Young-diagram inequalities for an SU(3) strip with three sites, two pentagons and two hexagons per cell

For each n ∈ ℤ, the sites aₙ, bₙ and cₙ have three states (colours), P swaps two sites, and

H = Σₙ [P(aₙ, cₙ) + P(aₙ, bₙ₊₁) + P(bₙ, cₙ₊₁) + P(bₙ, bₙ₊₁) + P(cₙ, aₙ₊₂)].

Bound the ground-state energy per cell, e, in exact rationals.

Bounds are rounded outwards (lower ones down, upper ones up), but values after ≈ are rounded to the nearest. The gap and percentages come from the printed bounds.

Averaged over n, let x = ⟨P(aₙ, cₙ)⟩, y = ⟨P(aₙ, bₙ₊₁) + P(bₙ, cₙ₊₁)⟩/2, z = ⟨P(bₙ, bₙ₊₁)⟩ and u = ⟨P(cₙ, aₙ₊₂)⟩, so that e = x + 2y + z + u. A block here is two groups of sites, with one coupling inside each and one between them. The sum P(A) of all swaps in a group equals Σ(column − row) over the boxes of its Young diagram, which has at most three rows and is written by row lengths. The swaps across are P(A; B) = P(A ∪ B) − P(A) − P(B), and α⊗β → γ gives the diagrams of A, B and A ∪ B. A block's lowest level, averaged over its images under the lattice's symmetries, is a linear inequality on the means, and a linear program combines these.

Single bonds give x ≥ −1, y ≥ −1, z ≥ −1 and u ≥ −1, so e ≥ −1 − 2 − 1 − 1 = −5. Such blocks of three gain nothing in x, y, z and u alone.

Blocks of four sites:
- P(b₁, a₂, a₄; c₂) is least for [21]⊗[1] → [211], at −2 − 0 = −2, so x + y + u ≥ −2 (the last optimum had −3).
- P(a₁, b₁, b₃; b₂) is least for [21]⊗[1] → [211], at −2 − 0 = −2, so y + 2z ≥ −2 (was −3).
- P(a₁, b₁, c₃; b₂) is least for [21]⊗[1] → [211], at −2 − 0 = −2, so 2y + z ≥ −2 (was −3).
Then e = (x + y + u) + (1/3)(y + 2z) + (1/3)(2y + z) ≥ −2 − 2/3 − 2/3 = −10/3 ≈ −3.3333. An optimal point is x = −1, y = −2/3, z = −2/3, u = −1/3.

Blocks of five sites:
- P(a₁, b₁, b₃, c₃; b₂) is least for [22]⊗[1] → [221], at −2 − 0 = −2, tied with [31]⊗[1] → [311], so y + z ≥ −1 (was −4/3).
Then e = (x + y + u) + (y + z) ≥ −2 − 1 = −3. An optimal point is x = −1, y = 0, z = −1, u = −1. Such blocks of six gain nothing in x, y, z and u alone.

All two-group blocks of up to six among nine consecutive sites (ordered a₁, b₁, c₁, a₂, …), with 16 unknowns, stay at −3.

From above, take products of antisymmetrized blocks. A swap is −1 inside one, and between blocks its mean is the chance of equal colours. Periods of 1, 2, 3 and 4 cells were searched.
- Single sites, repeated every two cells: give colour 1 to a₁, b₁, colour 2 to c₁, a₂ and colour 3 to b₂, c₂. Then x = 0, y = 0, z = 0 and u = 0, so e ≤ 0.
- Pairs, repeated every two cells: antisymmetrize a₁b₂ in colours {1, 2} and a₂c₂ in colours {1, 2}; give colour 3 to b₁, c₁. Then x = (0 − 1)/2 = −1/2, y = (−1 + 3×0)/4 = −1/4, z = 0 and u = (0 + 1/2)/2 = 1/4, so e ≤ −3/4 = −0.75.
- Up to three sites, repeated every cell: antisymmetrize a₁c₁b₂ in a singlet. Then x = −1, y = (−1 + 1/3)/2 = −1/3, z = 1/3 and u = 1/3, so e ≤ −1.

Numerically, weighted clusters of 9 sites certify e ≥ −3.061 (0.3 s for the best cluster tried), and a matrix-product state of bond dimension 32 certifies e ≤ −1.861 (6 s). The gap between the rational bounds −3 and −1 is 2.00, about 57% of the best upper bound's depth below the infinite-temperature energy of 5/3.

The matrix-product state has x = −0.521, y = −0.533, z = −0.154 and u = −0.121 (uncertified).

With coupling J on the u bonds, e = x + 2y + z + Ju. The inequalities above give:

J | optimal x, y, z, u | e ≥
0 to 1 | −1, −1, 0, 0 | −3
1 to 4 | −1, 0, −1, −1 | −2 − J